Magnetization steps of spins 3/2 on a rectified triangular prism

All 9 sites have spin s = 3/2. H = Σ J Sᵢ·Sⱼ over 18 bonds:
J = 1 on the path 1–2–…–9, 1–3, 1–5, 1–6, 2–6, 2–7, 3–8, 4–8, 4–9, 5–9, 7–9
Bound the lowest energy E(S) of each total spin. With M the total Sᶻ, which M are provably the ground state's in H − hM?

Bounds on E(S) are rounded outwards (lower ones down, upper ones up). Gaps, steps and percentages come from the printed numbers.

The polarized state has E(27/2) = 18×2.25 = 40.5. A magnon Σ uᵢS⁻ᵢ lowers this by ε if εuᵢ = Σⱼ J sⱼ(uᵢ − uⱼ). Here Σⱼ J sⱼ is 6 on every site, which leads to ε(ε − 3)(ε − 9/2)²(ε − 15/2)²(ε − 9)³ = 0. The largest ε is 9 (3-fold). With each spin split into 2s spins 1/2, magnons are bosons whose hard cores and SᶻSᶻ repulsion (J > 0) only raise the energy, so E(27/2 − k) ≥ 40.5 − 9k, and ε is the saturation field. A mode with this ε has u = 1 on {1,4} and −1 on {3,5}, and 0 elsewhere.

For S = 9/2, split H − 3M into solvable pieces, whose minima add up to a lower bound. S(A) sums the spins on the sites A. M′ is a piece's own M:
  0.5 S(1,2,3)² − 1.5M′ is least at spin 1/2: 0.5×0.75 − 1.5×(1/2) = −0.375; likewise S(1,5,6)², S(2,6,7)², S(3,4,8)², S(4,5,9)² and S(7,8,9)²
The pieces' fields total 2×1.5 = 3 on every site. Subtract the squares' s(s+1) terms, 33.75. The sum is −6×0.375 − 33.75 = −36, so at M = S, E(S) ≥ −36 + 3S.

A moment bound minimizes ⟨H⟩ requiring only ⟨O†O⟩ ≥ 0 for spin polynomials O of a given degree (at degree 3, scalars and vectors on connected sites), and that S² acts as S(S+1) in the moments used. From degree 2 it also uses two facts about a sector's lowest state: ⟨[H, Sᵢ·Sⱼ×Sₖ]⟩ = 0, and ⟨[O, [H, O]]⟩ ≥ 0 for O = Σ c Sᵢ·Sⱼ. At S = 9/2 the sizes are 6 (<0.1 s), 80 (<0.1 s) and 560 (0.7 s) moments. Certified bounds on E(S), with the pieces retuned for each S:
S | multiplets | magnons ≥ | pieces ≥ | degree 1 ≥ | degree 2 ≥ | degree 3 ≥ | trial ≤
25/2 | 8 | 31.500 | 31.500 | 22.499 | 31.104 | 31.454 | 31.500
23/2 | 36 | 22.500 | 22.500 | 14.166 | 22.379 | 22.642 | 22.661
21/2 | 120 | 13.500 | 13.500 | 6.499 | 14.328 | 14.659 | 14.909
19/2 | 321 | 4.500 | 6.500 | −0.501 | 6.961 | 7.329 | 7.450
17/2 | 720 | −4.500 | −0.500 | −6.834 | 0.292 | 0.652 | 0.945
15/2 | 1392 | −13.500 | −7.500 | −12.501 | −5.673 | −5.353 | −5.094
13/2 | 2352 | −22.500 | −12.500 | −17.501 | −10.931 | −10.651 | −10.418
11/2 | 3501 | −31.500 | −17.500 | −21.834 | −15.472 | −15.187 | −15.006
9/2 | 4600 | −40.500 | −22.500 | −25.501 | −19.248 | −18.938 | −18.876
7/2 | 5300 | −49.500 | −25.500 | −28.501 | −22.204 | −21.742 | −21.400
5/2 | 5256 | −58.500 | −28.500 | −30.834 | −24.463 | −23.925 | −23.539
3/2 | 4269 | −67.500 | −31.500 | −32.501 | −26.057 | −25.472 | −25.153
1/2 | 2400 | −76.500 | −31.500 | −33.501 | −26.971 | −26.358 | −26.140

Relative to the spectrum's width, about 40.5 + 26.14 = 66.64, the worst gaps to the trial energies are 76% for magnons (at S = 1/2), 9.5% for pieces (at S = 3/2), 14% for degree 1 (at S = 25/2), 1.4% for degree 2 (at S = 5/2) and 0.58% for degree 3 (at S = 5/2).

M = S is lowest wherever its trial energy − hS is below the lower bound − hS′ of every other spin S′. That proves these steps below saturation:
  M = 1/2 between h = 0 and −25.472 + 26.14 = 0.668
  M = 3/2 between h = −25.153 + 26.358 = 1.205 and −23.925 + 25.153 = 1.228
  M = 9/2 between h = −18.876 + 21.742 = 2.866 and −15.187 + 18.876 = 3.689
  M = 11/2 between h = −15.006 + 18.938 = 3.932 and −10.651 + 15.006 = 4.355
  M = 13/2 between h = −10.418 + 15.187 = 4.769 and −5.353 + 10.418 = 5.065
  M = 15/2 between h = −5.094 + 10.651 = 5.557 and 0.652 + 5.094 = 5.746
  M = 17/2 between h = 0.945 + 5.353 = 6.298 and 7.329 − 0.945 = 6.384
  M = 19/2 between h = 7.45 − 0.652 = 6.798 and 14.659 − 7.45 = 7.209
  M = 21/2 between h = 14.909 − 7.329 = 7.58 and 22.642 − 14.909 = 7.733
  M = 23/2 between h = 22.661 − 14.659 = 8.002 and 31.5 − 22.661 = 8.839
  M = 25/2 between h = 31.5 − 22.642 = 8.858 and 40.5 − 31.5 = 9
The widest of these, at 23/27 of the full M, spans 9.3% of the saturation field. The table leaves M = 5/2 and 7/2 undecided.